Closed-walk bounds for the Γ-matrix Kitaev model on a four-coordinated tetragonal net, K = (1, 1, 1)

Spins 3/2, each with five anticommuting Hermitian matrices Γ that square to 1, sit on an infinite four-coordinated tetragonal net. Its 3D cell has eight sites (A1 to A8), and A3(−1,0,0) is A3 shifted by (−1,0,0) cells. Each cell's 16 bonds form three symmetry classes:
class 1, K₁ = 1: A1–A3, A2–A5, A4–A6, A7–A8 (making dimers)
class 2, K₂ = 1: A1–A3(−1,0,0), A1–A3(0,−1,0), A2–A5(1,0,0), A2–A5(0,−1,0), A4–A6(1,0,0), A4–A6(0,−1,0), A7–A8(1,0,0), A7–A8(0,1,0) (making chains)
class 3, K₃ = 1: A1–A2, A3–A4, A5–A8(0,0,1), A6–A7 (making dimers)
A site uses a different Γ for each of its bonds in H = Σ K ΓᵢΓⱼ. Bound the ground-state energy per site, e, without assuming a flux sector.

Bounds are rounded outwards (lower ones down, upper ones up). Gaps come from the printed bounds.

Kitaev's mapping turns H into free Majorana fermions with conserved bond signs uᵢⱼ = −uⱼᵢ = ±1. For the best signs, e = −⟨|ε|⟩/2, averaged over the eigenvalues ε of Mᵢⱼ = iKuᵢⱼ. Row sums show |ε| ≤ 4. The moments μₙ = ⟨εⁿ⟩ count closed walks, and odd loops cancel against their reverses. Let w₁, w₂, w₃, w₄, w₅, w₆, w₇ be the mean product of iu around these loops, from −1 (π flux) to 1:
w₁: A1–A2–A5–A2(0,1,0)–A1(0,1,0)–A3, four hexagons a cell
w₂: A1–A2–A5(1,0,0)–A2(1,0,0)–A1(1,0,0)–A3, four hexagons a cell
w₃: A1–A3–A1(1,0,0)–A3(1,−1,0)–A1(1,−1,0)–A3(0,−1,0), four hexagons a cell
w₄: A1–A3–A4–A6(1,0,0)–A4(1,0,0)–A6(1,−1,0)–A4(0,−1,0)–A3(0,−1,0), eight octagons a cell
w₅: A1–A2–A5(1,0,0)–A2(1,1,0)–A1(1,1,0)–A3(0,1,0)–A1(0,1,0)–A3, eight octagons a cell
w₆: A1–A3(−1,0,0)–A4(−1,0,0)–A6–A4–A6(0,−1,0)–A4(0,−1,0)–A3(0,−1,0), eight octagons a cell
w₇: A1–A2–A5(1,0,0)–A2(1,1,0)–A5(1,1,0)–A2(0,1,0)–A1(0,1,0)–A3, eight octagons a cell
With ΣK² = 4 at A1,
  μ₂ = 4
  μ₄ = 28
  μ₆ = 232 + 6w₁ + 6w₂ + 6w₃
  μ₈ = 2092 + 144w₁ + 144w₂ + 144w₃ + 16w₄ + 16w₅ + 16w₆ + 16w₇
  μ₁₀ = 19864 + 2430w₁ + 2430w₂ + 2430w₃ + 480w₄ + 480w₅ + 480w₆ + 480w₇ + 380v
where −1 ≤ v ≤ 1 averages the 152 further loops a cell that 10 steps can trace.

Cauchy–Schwarz gives e ≥ −√μ₂/2 ≥ −1.0000. An even polynomial that touches t = |ε| from above at 3/2 and 3 uses more:
  8019 + 6075t² − 432t⁴ + 16t⁶ − 13122t = (2t − 3)²(t − 3)²(99 + 36t + 4t²) ≥ 0.
Averaging gives 13122⟨|ε|⟩ ≤ 23935 + 96w₁ + 96w₂ + 96w₃, which is at most 24223, at w₁ = 1, w₂ = 1 and w₃ = 1. So e ≥ −24223/26244 > −0.9230.

For a trial sector, take u = 1 along each bond as listed, but −1 on A2–A5, A4–A6, A1–A3(−1,0,0) and A7–A8(1,0,0), repeated in every cell. Then w₁ = 0, w₂ = 0, w₃ = 1, w₄ = 0, w₅ = −1, w₆ = −1 and w₇ = 0, and this sector has μ₄ = 28 and μ₆ = 238. Hölder's inequality gives e ≤ −√(μ₂³/μ₄)/2 ≤ −0.7559, and polynomials under |ε| of degree 8, 12 and 32 give −0.8436, −0.8677 and −0.8877. An uncertified band sum is −0.8902.

Any even polynomial above |ε| on [0, 4] bounds e from below once every loop is given its worst flux. A linear program picks one of each degree, and Sturm's theorem checks it. An entry keeps the bound of an earlier polynomial, of the same or a lower degree, where that is higher. The last two columns describe the uncertified optimum, and like the gap they use the loop relations.
degree | loop types | e ≥ | with loop relations | relative gap to −0.8877 | touches at t | w₁, w₂, w₃, w₄
2 | 0 | −1.0000 | −1.0000 | 13% | 2.0 | –
4 | 0 | −0.9533 | −0.9533 | 7.4% | 1.7, 4.0 | –
6 | 3 | −0.9219 | −0.9219 | 3.9% | 1.4, 3.1 | 1, 1, 1
8 | 7 | −0.9185 | −0.9116 | 2.7% | 1.2, 2.8, 4.0 | 1, 1, 1, 1
10 | 30 | −0.9164 | −0.9028 | 1.7% | 1.0, 2.4, 3.6 | 1, 1, 1, 1
12 | 137 | −0.9164 | −0.8996 | 1.3% | 0.9, 2.3, 3.3, 4.0 | 0.49, 0.58, 0.49, 0.07
Loops of types 1 and 2 merge into one of type 6, whose sign is their product. That relation requires w₁ + w₂ − w₆ ≤ 1. Without the relations, the optimum at degree 8 has w₁ = 1, w₂ = 1 and w₆ = −1, which makes the left side 3.

The best lower bound is the table's entry for degree 12 with loop relations, from a separate polynomial that isn't printed. So −0.8996 ≤ e ≤ −0.8877. The 0.0119 between the bounds is too wide for this energy argument to fix the sign of w₁, w₂ or w₃. Only w₁, w₂ and w₃ were tested in this way.